A renormalized lower bound for a spin-½ chain with XIX, YYZ, XX and YY terms

Each site n ∈ ℤ has a spin ½, with Pauli matrices Xₙ, Yₙ, Zₙ, and

H = Σₙ [XₙXₙ₊₂ + YₙYₙ₊₁Zₙ₊₂ + 0.75 XₙXₙ₊₁ − 0.75 YₙYₙ₊₁].

Bound the ground-state energy per site, e, by consistent marginals that a matrix-product tensor compresses.

Bounds are rounded outwards (lower ones down, upper ones up). Gaps come from the printed numbers.

Take the matrix-product state with A(↑) = [[0, 5], [−5, 0]] and A(↓) = [[8, 0], [0, 3]]. On the entries 11, 12, 22 of a symmetric M, its transfer map M → ΣAMAᵀ is [[64, 0, 25], [0, −1, 0], [25, 0, 9]], with leading eigenvalue (73 + 5√221)/2 ≈ 73.67. Contracting with the fixed point [[0.721, 0], [0, 0.279]] (shown rounded) on both sides gives ⟨XₙXₙ₊₂⟩ = 0.0051, ⟨YₙYₙ₊₁Zₙ₊₂⟩ = −0.3689, ⟨XₙXₙ₊₁⟩ = −0.3750 and ⟨YₙYₙ₊₁⟩ = 0.6725, so e ≤ −1.149. Bond dimension χ = 48 gives e ≤ −1.227. The best product state found has −1.000, which puts the correlation energy at about 0.227. Gaps to −1.227, in brackets below, are fractions of that.

Minimizing the energy over density matrices of a window whose left and right marginals agree gives e ≥ −2.00001 on 3 sites (341%), −1.392 on 4 (73%), −1.283 on 5 (25%), −1.279 on 6 (23%), −1.247 on 7 (8.8%) and −1.247 on 8 (8.8%), the last in 8 s.

Beyond six sites, keep only ω = (1⊗W⊗1)ρ(1⊗W⊗1)ᵀ, of side 4χ², where W sends the inner spins to the product of their matrices: ↑↑ → [[−25, 0], [0, −25]], ↑↓ → [[0, 15], [−40, 0]], ↓↑ → [[0, 40], [−15, 0]], ↓↓ → [[64, 0], [0, 9]], and so on. If R and L multiply in one more spin's matrix on the right and on the left, the next length's ω′ ⪰ 0 has tr_right ω′ = (1⊗R)ω(1⊗R)ᵀ and tr_left ω′ = (L⊗1)ω(L⊗1)ᵀ. The state is also averaged over the rotation by π about z, which the six-site ρ must respect. The true state meets all these conditions whatever the tensor, so each entry below is a lower bound on e. A column ends when it stalls, closes the gap or grows costly.

sites | side of ρ | the tensor above | a χ = 3 tensor with energy −1.193 | a χ = 4 tensor with energy −1.207
8 | 256 | −1.271 (19%), 0.1 s | −1.250 (10%), 0.3 s | −1.247 (8.8%), 2 s
12 | 4096 | −1.271 (19%), 0.3 s | −1.248 (9.3%), 0.8 s | −1.242 (6.6%), 8 s
16 | 65536 | not run | −1.248 (9.3%), 1 s | −1.241 (6.2%), 16 s
24 | 2²⁴ | not run | not run | −1.241 (6.2%), 29 s

Compression leaves a gap of 0.014 at best in this table, 1.4 times smaller than the 0.020 of eight full sites. A random χ = 2 tensor gives −1.272 (20%) on 12 sites. Altogether −1.241 ≤ e ≤ −1.227. The lower bound comes from the table's entry for 24 sites and χ = 4, and the upper from the state with χ = 48, by separate certificates that are not printed.

uncertified mean | optimum on 24 sites, χ = 4 | a trial state of large χ
XₙXₙ₊₂ | −0.5241 | −0.4065
YₙYₙ₊₁Zₙ₊₂ | −0.2893 | −0.2861
XₙXₙ₊₁ | −0.1533 | −0.2173
YₙYₙ₊₁ | 0.4155 | 0.4963